Building the Kantorovich potential of six electrons on 6 sites of a triangular lattice

A finite lattice model has six electrons, at most two per site. Along two unit vectors at 60°, the sites are A (1,0), B (0,1), C (1,1), D (2,1), E (1,2), F (2,2):

   A
  B C D
     E F

The Coulomb pair energy 100/r is rounded to w = 100, 58, 50, 38 at squared distances r² = 1, 3, 4, 7. A pair on one site has w = 200. The mean occupations are ρ = A 0.75, B 0.9, C 0.65, D 1.25, E 1.05, F 1.4. A plan is a mixture of configurations (lists of occupied sites) with these means, and V is the least mean repulsion of any plan. No quantum state with these occupations has less.

The pair energies are
    A   B   C   D   E   F
A 200 100 100  58  50  38
B     200 100  50  58  38
C         200 100 100  58
D             200 100 100
E                 200 100
F                     200

Given any potential u on the sites, call a configuration's repulsion minus its sum of u its net energy. If c is the lowest of the 141 net energies, averaging gives V ≥ c + Σ u_i ρ_i. Start from the Hartree potential Σ_j w_ij ρ_j, rounded: u = A 483, B 497, C 606, D 649, E 630, F 610. The lowest is ABCDEF, with c = 1150 − 483 − 497 − 606 − 649 − 630 − 610 = −2325, so V ≥ −2325 + 3530.2 = 1205.2.

If every lowest configuration has at most k electrons in a set S, but ρ(S) > k, raising u on S by δ gains δ(ρ(S) − k), until a fuller configuration ties. Each step scans many sets for an S with a large gain. It lists the configurations that are lowest, then one that ties with them soonest and its present net energy.
1. S = CDEF has ρ = 4.35 but gets 4 from ABCDEF. BCDEFF has 5 there, at 1300 − 497 − 606 − 649 − 630 − 610 − 610 = −2302, so δ = 23. Now u = (483, 497, 629, 672, 653, 633), c = −2417, V ≥ 1213.25.
2. S = ADEF has ρ = 4.45 but gets 4 from ABCDEF, BCDEFF. ABDDEF has 5 there, at 1200 − 483 − 497 − 672 − 672 − 653 − 633 = −2410, so δ = 7. Now u = (490, 497, 629, 679, 660, 640), c = −2445, V ≥ 1216.4.
3. S = AEF has ρ = 3.2 but gets 3 from ABCDEF, ABDDEF, BCDEFF. ABDEFF has 4 there, at 1168 − 490 − 497 − 679 − 660 − 640 − 640 = −2438, so δ = 7. Now u = (497, 497, 629, 679, 667, 647), c = −2466, V ≥ 1217.8.
4. S = E has ρ = 1.05 but gets 1 from ABCDEF, ABDDEF, ABDEFF, ACDEFF, BCDEFF. ABDEEF has 2 there, at 1200 − 497 − 497 − 679 − 667 − 667 − 647 = −2454, so δ = 12. Now u = (497, 497, 629, 679, 679, 647), c = −2478, V ≥ 1218.4.

The lowest configurations can now be mixed into ρ, and such a plan attains the bound:
probability | configuration | repulsion | sum of u
0.3 | ABCDEF | 1150 | 3628
0.25 | ABDDEF | 1200 | 3678
0.25 | BCDEFF | 1300 | 3778
0.1 | ACDEFF | 1300 | 3778
0.05 | ABDEEF | 1200 | 3678
0.05 | ABDEFF | 1168 | 3646
Hence V = 0.3·1150 + 0.25·1200 + 0.25·1300 + 0.1·1300 + 0.05·1200 + 0.05·1168 = 1218.4, which is 546.47 below the mean field, ½Σ_ij w_ij ρ_i ρ_j = 1764.87. Relative to that 546.47, the gap was 2.4% initially, 0.94% after step 1, 0.37% after step 2 and 0.11% after step 3.

An error in the potential leaves the bound valid, at this price:
change | a lowest configuration | change in c | change in Σ u_i ρ_i | loss
u_F + 5 | ABDEFF | −10 | 7 | 3
u_F − 5 | ABCDEF | 5 | −7 | 2
u_D + 5 | ABDDEF | −10 | 6.25 | 3.75
u_D − 5 | ABCDEF | 5 | −6.25 | 1.25
u_E + 5 | ABDEEF | −10 | 5.25 | 4.75
u_E − 5 | ABCDEF | 5 | −5.25 | 0.25
u_B + 5 | ABCDEF | −5 | 4.5 | 0.5
u_B − 5 | ACDEFF | 0 | −4.5 | 4.5